A two-dimensional donor with Rashba and Dresselhaus couplings, in an in-plane Zeeman field

In effective atomic units, H = ½p² + 0.25σ_xp_y − 0.75σ_yp_x − 0.1σ_x − 1/r, with Pauli matrices σ. The Rashba and Dresselhaus constants are 0.5 and −0.25, with x along [110]. Enclose E, the lowest level with odd parity under x → −x combined with σ_x, in the 2D continuum.

Bounds, including intermediate ones, are rounded outwards (lower ones down, upper ones up), and each ε up to which W ≥ 0 is proved is rounded down. Gaps and percentages come from the printed numbers.

Without the attraction, H₀ has the lowest band ½p² − √((0.25p_y − 0.1)² + (0.75p_x)²). At its minimum the spin makes an angle with the field whose cosine is 0.2, and the energy is E₀ = −0.75²/2 − 0.1²/1 = −0.29125. Below, a label (m, spin) stands for its normalized projection on the mirror sector, so that m = 0 with ↑ has the spinor (|↑⟩ − |↓⟩)/√2.

Absorbing the coupling into a matrix gauge field costs at most (0.0625 + 0.5625)/2, so the diamagnetic inequality gives E ≥ −2 − 0.3125 − 0.1 = −2.4125. Giving 0.36p² to the attraction puts its lowest level in this sector, n = 1/2, at −2/0.72. Then the band of H₀ − 0.36p² starts at −0.75²/0.56 − 0.28·0.1²/1 ≥ −1.008. Together, E ≥ −3.786. From above, the trial function e^(−λr) with n, m, spin = 1/2, 0, ↑ has ⟨H⟩ = 0.5λ² − 2λ + 0.1, and λ = 2 gives E ≤ −1.9.

To prove E ≥ ε, show that H − ε has no negative eigenvalue. For a share t of the kinetic energy, write H − ε = [t(p² + λ²)/2 − 1/r] + W. The bracket is diagonal in the Sturmians, which are Coulomb functions with the common exponent λ and ⟨1/r⟩ = 1. Its entries are tλn − 1, with n = radial nodes + |m| + ½, so only the first few are negative. If W ≥ 0, then W ≥ WP(PWP)⁻¹PW for any projector P (Aronszajn), and with P on a few Sturmians that leaves a finite matrix. For one function φ, with w = ⟨s, Wφ⟩ on each Sturmian s, the determinant changes sign, so that one negative eigenvalue is lifted, if ⟨φ, Wφ⟩ + Σw²/(tλn − 1) < 0. Sturmians left out of a table have w = 0.

Take t = 0.64, λ = 2.2 and ε = −2.34. Then the band of H₀ − 0.32p² starts at −0.75²/0.72 − 0.36·0.1²/1 = −0.78485. That is at least ε + tλ²/2 = −0.7912, so W ≥ 0. For the single Sturmian φ with n, m, spin = 1/2, 0, ↑,
  Wφ = [0.396/r − 0.08 + 0.25σ_xp_y − 0.75σ_yp_x − 0.1σ_x]φ.
The table has each operator's element between s and φ at λ = 1. By scaling, w is their sum with the weights −0.08/2.2 ≈ −0.036364, 0.25, −0.75 and −0.1/2.2 ≈ −0.045455, plus 0.396 for s = φ.
s (n, m, spin) | overlap | σ_xp_y | σ_yp_x | σ_x | w | tλn − 1 | w²/(tλn − 1)
1/2, 0, ↑ | 1/2 | 0 | 0 | −1/2 | 0.40055 | −0.296 | −0.54203
3/2, 0, ↑ | −1/2 | 0 | 0 | 1/2 | −0.0045455 | 1.112 | 1.86e-5
3/2, 1, ↑ | 0 | −√2/4 | −√2/4 | 0 | 0.17678 | 1.112 | 0.028104
3/2, 1, ↓ | 0 | √2/4 | −√2/4 | 0 | 0.35355 | 1.112 | 0.11241
The last column and ⟨φ, Wφ⟩ = 0.40055 add up to −9.5e-4 < 0. That lifts the bracket's only negative entry, so E ≥ −2.34.

A mixture φ = Σ c·s does better, at t = 0.52, λ = 2.5 and ε = −2.24. Then the band of H₀ − 0.26p² starts at −0.75²/0.96 − 0.48·0.1²/1 ≥ −0.59074. That covers ε + tλ²/2 = −0.615. With ⟨X⟩ for ⟨s, Xφ⟩ at λ = 2.5,
  w = ⟨s, Wφ⟩ = 1.2·n·c − 0.885⟨1⟩ + 0.25⟨σ_xp_y⟩ − 0.75⟨σ_yp_x⟩ − 0.1⟨σ_x⟩.
s (n, m, spin) | c | ⟨1⟩ | ⟨σ_xp_y⟩ | ⟨σ_yp_x⟩ | ⟨σ_x⟩ | w | tλn − 1 | w²/(tλn − 1)
1/2, 0, ↑ | 15 | 3.200 | −0.3536 | 1.061 | −3.200 | 5.604 | −0.35 | −89.73
3/2, 0, ↑ | −1 | −3.600 | 0 | 0 | 3.600 | 1.026 | 0.95 | 1.108
3/2, 1, ↑ | −1 | −0.6000 | −5.303 | −5.303 | −1.200 | 1.503 | 0.95 | 2.378
3/2, 1, ↓ | −2 | −1.200 | 5.303 | −5.303 | −0.6000 | 2.825 | 0.95 | 8.401
5/2, 0, ↑ | 0 | 0.40000 | 0.35355 | −1.0607 | −0.40000 | 0.5699 | 2.25 | 0.14
5/2, 1, ↑ | 0 | 0.3464 | 0.6124 | 0.6124 | 0.6928 | −0.6820 | 2.25 | 0.21
5/2, 1, ↓ | 0 | 0.6928 | −0.6124 | 0.6124 | 0.3464 | −1.260 | 2.25 | 0.71
5/2, 2, ↑ | 0 | 0 | −1.732 | −1.732 | 0 | 0.8660 | 2.25 | 0.33
5/2, 2, ↓ | 0 | 0 | −0.8660 | 0.8660 | 0 | −0.8660 | 2.25 | 0.33
Here Σ cw = 75.88 and the last column sums to −76.12. Their total is negative, so E ≥ −2.24.

Now P takes all Sturmians with n ≤ N. The upper bound is Rayleigh–Ritz's in the same shells, with its own λ, and both are checked in interval arithmetic.
N | functions | λ | t | lower | upper | gap/binding | seconds, given λ
1/2 | 1 | 2.2 | 0.64 | −2.34 | −1.90 | 0.23 | 0.009
3/2 | 4 | 2.1 | 0.64 | −2.2316 | −2.209 | 0.012 | 0.009
5/2 | 9 | 2.1 | 0.646 | −2.22584 | −2.22476 | 5.6e-4 | 0.01
9/2 | 25 | 2.1 | 0.64 | −2.2256243 | −2.2256224 | 9.8e-7 | 0.01
The binding energy obeys 1.9343724 ≤ E₀ − E ≤ 1.9343743, and relative gaps use its lower end. The earlier lower bounds fall short of the best upper one by 9.7% (diamagnetic inequality), 81% (shared kinetic energy), 5.9% (one-function projection) and 0.74% (mixture).

Perturbation theory from −2 adds 0.1 at first order, and −0.3125 (|m| = 1) at second order. Its total, −2.2125, is above the best upper bound by 0.68% of the binding energy.

At N = 5/2 and λ = 2.1, a small t leaves more Sturmians with tλn < 1, and a large t makes W ≥ 0 fail sooner:
t | 1/(tλ) | W ≥ 0 is proved up to ε = | lower
0.06 | 7.94 | −0.441 | none found
0.2 | 2.38 | −0.801 | −2.2349
0.4 | 1.19 | −1.357 | −2.2271
0.646 | 0.737 | −2.223 | −2.22584
0.82 | 0.581 | −3.373 | −3.38

The best Ritz function's moments (uncertified), with the first trial's in brackets, are ⟨1/r⟩ ≈ 3.98 (4.00), ⟨r⟩ ≈ 0.505 (0.500), ⟨σ_xp_y⟩ ≈ −0.202 (0), ⟨σ_yp_x⟩ ≈ 0.779 (0) and ⟨σ_x⟩ ≈ −0.801 (−1.00). The weights of abs(m) = 0, 1 and 2 are 0.8896, 0.1070 and 0.0033, with the rest at higher abs(m).

Varying a factor on the coupling:
factor | E₀ | binding at least | at most
0.3 | −0.1028 | 1.8272 | 1.8273
0.7 | −0.1582 | 1.9035 | 1.9036
1 | −0.29125 | 1.9343 | 1.9344
1.4 | −0.5564 | 1.9689 | 1.9690

The sector's lowest level of H + gσ_x is concave in g, and its slope is the mean ⟨σ_x⟩. So the chords between lower bounds at ±g and E ≤ −2.2256224 enclose that mean.
g | lower at g | lower at −g | mean ≥ | ≤
0.03 | −2.2497837 | −2.2017120 | −0.8054 | −0.7970
0.003 | −2.2280294 | −2.2232217 | −0.8024 | −0.8002
0.0003 | −2.2258647 | −2.2253839 | −0.808 | −0.795